The saturation field of the spin-(1, ½, 1) XXZ branched chain with biquadratic exchange

Each cell n ∈ ℤ has spins aₙ, bₙ and cₙ of lengths 1, ½ and 1 (ħ = 1), and

H = H₀ − h Sᶻ_total, with H₀ = Σₙ [aˣₙcˣₙ + aʸₙcʸₙ + cˣₙaˣₙ₊₁ + cʸₙaʸₙ₊₁ + 0.5 (aᶻₙcᶻₙ + cᶻₙaᶻₙ₊₁) + 0.75 (aˣₙbˣₙ + aʸₙbʸₙ) + 0.375 aᶻₙbᶻₙ − 0.5 [(aₙ·cₙ)² + (cₙ·aₙ₊₁)²]].

Bracket h_sat, the least h at which the polarized state is a ground state.

Bounds and percentage ranges are rounded outwards (lower ends down, upper ends up), but values after ≈ are rounded to the nearest. Excesses come from the printed numbers.

The polarized state has ⟨H₀⟩ = 2 × 0.5 × 1 + 0.375 × 1/2 − 2 × 0.5 × 1 = 0.1875 per cell. A magnon (one spin lowered by a step) of momentum k costs an eigenvalue of h + T, where the Hermitian matrix T has

T_aa = −1.1875, T_bb = −0.375, T_cc = −1, T_ab = 0.375√2, T_ac = 1 + e^(−ik), T_bc = 0.

With u = cos k, det(h + T) = h³ − 2.5625h² − 2uh − (35/128)h + 0.75u + 75/128. This is h³ − 2.5625h² − (291/128)h + 171/128 at k = 0 and (h − 1)(h² − 1.5625h + 21/128) at k = π. Over all k, the largest root in h occurs at k = 0. Below it a magnon lowers the energy, so h_sat ≥ h₁ ≈ 3.14964.

N magnons that change H₀ by E prove h_sat ≥ −E/N. A site named twice is lowered twice. On Bloch sums of the magnon pairs a₁a₁, a₁c₁, c₁c₁ and c₁a₂ with momentum 0, H₀ changes by [[−3.375, 1.5, −1, 1.5], [1.5, −2.1875, 1.5, 0], [−1, 1.5, −3, 1.5], [1.5, 0, 1.5, −2.1875]], with lowest level at most −6.3553, so h_sat ≥ 3.1776, above h₁. Each row below limits the span from the first magnon to the last, in sites ordered a₁, b₁, c₁, a₂, …, which cramps the larger N.

N | greatest span | states | momentum | mean span | h_sat ≥ | above h₁?
2 | 48 | 146 | 0 | 1.2 | 3.4319 | yes
3 | 24 | 924 | 0 | 8.6 | 3.3463 | yes
4 | 12 | 1072 | 0 | 7.7 | 3.3622 | yes
5 | 8 | 763 | 0 | 6.4 | 2.9551 | no
6 | 6 | 332 | 0 | 5.7 | 2.3276 | no

The two magnons favour a₁a₁ (25%), c₁c₁ (20%) and a₁c₁ (17%), with the rest spread over other configurations.

From above, H is the sum of the translates of

K = aˣ₁cˣ₁ + aʸ₁cʸ₁ + cˣ₁aˣ₂ + cʸ₁aʸ₂ + (1/2) (aᶻ₁cᶻ₁ + cᶻ₁aᶻ₂) + (3/4) (aˣ₁bˣ₁ + aʸ₁bʸ₁) + (3/8) aᶻ₁bᶻ₁ − (1/2) [(a₁·c₁)² + (c₁·a₂)²] − h[(1/2) (aᶻ₁ + aᶻ₂) + bᶻ₁ + cᶻ₁],

whose polarized state lies below all its states with 1, 2, 3 and 4 magnons beyond h ≈ 3.173, 3.6482, 3.076 and 2.519 respectively (no larger number needs more than the highest of these), so h_sat ≤ 3.649. Longer runs of sites, and added terms that cancel between translates, give these upper bounds:

best cluster tried of each length | equal shares | best terms added | excess over 3.4319 | time
a₁…a₂ | 3.649 | 3.632 | 5.8% | 0.05 s
c₁…a₃ | 4.810 | 3.545 | 3.3% | 0.1 s
a₁…c₂ | 4.699 | 3.543 | 3.2% | 0.3 s
a₁…a₃ | 4.039 | 3.498 | 1.9% | 2 s

So 3.4319 ≤ h_sat ≤ 3.498, which exceeds h₁ by 8.9 to 11.1%. The lower bound comes from the row with N = 2 and greatest span 48, and the upper from the row a₁…a₃, by separate certificates that are not printed.

With coupling g on (aₙ·cₙ)² + (cₙ·aₙ₊₁)², and 2, 3 and 4 magnons kept within spans of only 32, 16 and 10 sites, which can understate or hide their binding:

g | h₁ | reached at | from 2 to 4 magnons | best upper bound on a₁…a₃
−0.25 | 3.1496 | k = 0 | not needed | 3.1497
−0.75 | 3.1496 | k = 0 | 3.9511 (N = 2) | 3.9965
−1 | 3.1496 | k = 0 | 4.5221 (N = 2) | 4.5517
−1.5 | 3.1496 | k = 0 | 5.7161 (N = 2) | 5.7306
−2 | 3.1496 | k = 0 | 6.9371 (N = 2) | 6.9455